Bottom of the lowest band, from local energies, in a hexagonal lattice with plane group p6mm

A particle in the infinite continuum has H = −∇² + V, where

V = 3 C₁
C₁ = cos(3x − 2y) + cos(3x − y) + cos(2x − 3y) + cos(2x + y) + cos(x − 3y) + cos(x + 2y)

The coordinates are the phases bᵢ·r of the cell's reciprocal basis, so ∇² = ∂x² + ∂x∂y + ∂y², with energies in units of ħ²b₁²/2m. Reciprocal vectors G = (h, j) have integer entries, and |G|² = h² + hj + j². Bound the least energy E₀, which is measured from V's mean.

Bounds are rounded outwards (lower ones down, upper ones up). Percentages come from the printed numbers.

Term by term V ≥ −(3×6) = −18, and subdividing the cell proves V ≥ v = −9.01. To improve on E₀ ≥ −9.01, write H = (∇ + ∇S)†·(∇ + ∇S) + ε, with S real and periodic. Here ε = V + ∇²S − |∇S|² is the local energy of exp(−S). The first term is nonnegative and annihilates exp(−S), so min ε ≤ E₀ ≤ max ε (Barta).

Build S from C₁. Each symmetrized wave C below has −∇²C = tC, so its coefficient in ∇Cᵢ·∇Cⱼ is that in CᵢCⱼ times (tᵢ + tⱼ − t)/2.

wave | t | size at most
C₁ | 7 | 6
C₂ = cos x + cos y + cos(x − y) | 1 | 3
C₃ = cos(2x − y) + cos(x − 2y) + cos(x + y) | 3 | 3
C₄ = cos(4x − 2y) + cos(2x − 4y) + cos(2x + 2y) | 12 | 3
C₅ = cos 4x + cos 4y + cos(4x − 4y) | 16 | 3
C₆ = cos(5x − 4y) + cos(5x − y) + cos(4x − 5y) + cos(4x + y) + cos(x − 5y) + cos(x + 4y) | 21 | 6
C₇ = cos 5x + cos 5y + cos(5x − 5y) | 25 | 3
C₈ = cos(6x − 3y) + cos(3x − 6y) + cos(3x + 3y) | 27 | 3
C₉ = cos(6x − 4y) + cos(6x − 2y) + cos(4x − 6y) + cos(4x + 2y) + cos(2x − 6y) + cos(2x + 4y) | 28 | 6

C₁² = 3 + C₂ + C₃ + C₁ + C₄ + C₅ + C₆ + C₇ + C₈ + (1/2) C₉, so |∇C₁|² = 21 + (13/2) C₂ + (11/2) C₃ + (7/2) C₁ + C₄ − C₅ − (7/2) C₆ − (11/2) C₇ − (13/2) C₈ − (7/2) C₉

For S = s₁C₁, ε has mean −21 s₁², and its terms include C₁ times 3 − 7 s₁ − 3.5 s₁².

The coefficient 3/7 would make ∇²S cancel V. Tuned for a term-by-term estimate, S = 0.17 C₁ gives
ε = −0.6069 + 1.70885 C₁ − 0.18785 C₂ − 0.15895 C₃ − 0.0289 C₄ + 0.0289 C₅ + 0.10115 C₆ + 0.15895 C₇ + 0.18785 C₈ + 0.10115 C₉.
The waves add up to at most 13.722 in size, so E₀ ≥ −14.33, which is no better than v.

Tuned for the true minimum, S = 0.24 C₁ gives
ε = −1.2096 + 1.1184 C₁ − 0.3744 C₂ − 0.3168 C₃ − 0.0576 C₄ + 0.0576 C₅ + 0.2016 C₆ + 0.3168 C₇ + 0.3744 C₈ + 0.2016 C₉.
Subdivision proves −4.15 ≤ ε ≤ 8.0 everywhere.

Since min ε is concave in S, it can be maximized numerically, and then proved by subdivision. The listed waves join S in order of their terms' sizes in the last ε above. The shortfall is measured from the upper end of −2.8646 ≤ E₀ ≤ −2.8645, which Ritz's method and a Schur complement give in 506 fully symmetric functions (the ground state is positive, so it has that symmetry).

waves in S | rounded coefficient of C₁ | E₀ ≥ | relative shortfall | time
C₁ | 0.24 | −4.06 | 42% | 18 ms
+ C₆, C₉ | 0.27 | −3.64 | 27% | 75 ms
+ C₂, C₃, C₈ | 0.28 | −3.39 | 18% | 84 ms
+ C₄, C₅, C₇ | 0.30 | −3.14 | 9.6% | 0.3 s
+ 9 more from the previous row's ε | 0.30 | −2.97 | 3.7% | 1.9 s
+ 18 more from the previous row's ε | 0.30 | −2.885 | 0.72% | 2.8 s

Add one wave to C₁ and optimize again, for six of the eight others. C₂ with a rounded coefficient of −0.075 gives E₀ ≥ −3.95 (removing 9.2% of the shortfall), C₃ with −0.055 gives −3.77 (24%), C₇ with 0.0034 gives −4.00 (5.0%) and C₉ with 0.0065 gives −3.81 (21%). C₆ and C₈ each remove little or nothing.

Second-order perturbation theory gives −3²×3/7 ≈ −3.857, which is provably too low, by about 35% of |E₀|.